Is there a bond in the 2pσ state of OHe⁹⁺?

An electron in ℝ³ has H = −½Δ − 8/r_A − 2/r_B in atomic units, with A and B fixed R apart. In ξ = (r_A+r_B)/R and η = (r_B−r_A)/R, the level that becomes 2p in the united atom, 2pσ, has axial angular momentum m = 0, no node in ξ and one node in η. With its energy E(R), does W = E + 16/R have a well, or dip under its limit at infinite R?

Bounds are rounded outwards (lower ones down, upper ones up), with distances after "good to" rounded up. The percentage and the limit on t come from the printed numbers, and are rounded down.

1sσ and 2pσ never cross, so at large R they end at −32 (n = 1 on A) and −8 (n = 2 on A), 2pσ with parabolic numbers n₁ = 0, n₂ = 1. There W ≈ −8 + 14/R − 3/(4R²) − 3/(16R³) (uncertified), which repels at long range through the charges 2 and 7 of the fragments.

With E = −2p²/R², 2r_Ar_B(H−E) is the sum of X = −∂(ξ²−1)∂ + p²(ξ²−1) − 10Rξ on ξ > 1 and Y = −∂(1−η²)∂ + p²(1−η²) − 6Rη on |η| < 1. X's lowest eigenvalue α and Y's second β grow with p and cancel at the level, so 2pσ lies above a trial energy exactly when α + β > 0 there. On Laguerre and Legendre series, X and Y are diagonal plus a sum of squares. Dropping the squares beyond a cut gives exact floors under α and β, and zeroing the coefficients beyond it gives ceilings. At R = 1.4, cuts at N Laguerre and L Legendre terms give:
N | L | W ≥ | W ≤ | above −8?
2 | 3 | −17.84 | 2.85 | undecided
2 | 5 | 0.20 | 1.57 | yes
2 | 7 | 1.40 | 1.43 | yes

By the virial theorem the product RE falls as R grows, with slope −⟨−½Δ⟩. So a floor under E at R keeps W ≥ −8 inwards as far as (RE + 16)/(−8). From R = 15:
E(15) ≥ −8.14, so RW ≥ 15×(−8.14) + 16 = −106.1, good to 13.3.
E(13.3) ≥ −8.16, so RW ≥ 13.3×(−8.16) + 16 = −92.528, good to 11.6.
E(11.6) ≥ −8.18, so RW ≥ 11.6×(−8.18) + 16 = −78.888, good to 9.9.
E(9.9) ≥ −8.21, so RW ≥ 9.9×(−8.21) + 16 = −65.279, good to 8.2.
E(8.2) ≥ −8.26, so RW ≥ 8.2×(−8.26) + 16 = −51.732, good to 6.5.
E(6.5) ≥ −8.33, so RW ≥ 6.5×(−8.33) + 16 = −38.145, good to 4.8.
E(4.8) ≥ −8.46, so RW ≥ 4.8×(−8.46) + 16 = −24.608, good to 3.1.
E(3.1) ≥ −8.74, so RW ≥ 3.1×(−8.74) + 16 = −11.094, good to 1.4.
E(1.4) ≥ −10.1, so RW ≥ 1.4×(−10.1) + 16 = 1.86, which isn't negative.
These 9 steps (70 ms) prove W ≥ −8 for all R ≤ 15. They exclude neither a well above −8 nor one beyond 15. The 14/R alone would allow steps of 14/8 ≈ 1.75; the first is 1.7, and the shortest but the last 1.7.

At R = 1.4, E ≤ −10.003 lies at least 2 under −8, which is at least 17.5% of the repulsion 16/1.4. Multiplying both charges by t and dividing R by t multiplies E by t² and the repulsion by t³, so 2pσ would dip under its limit for t < 0.175.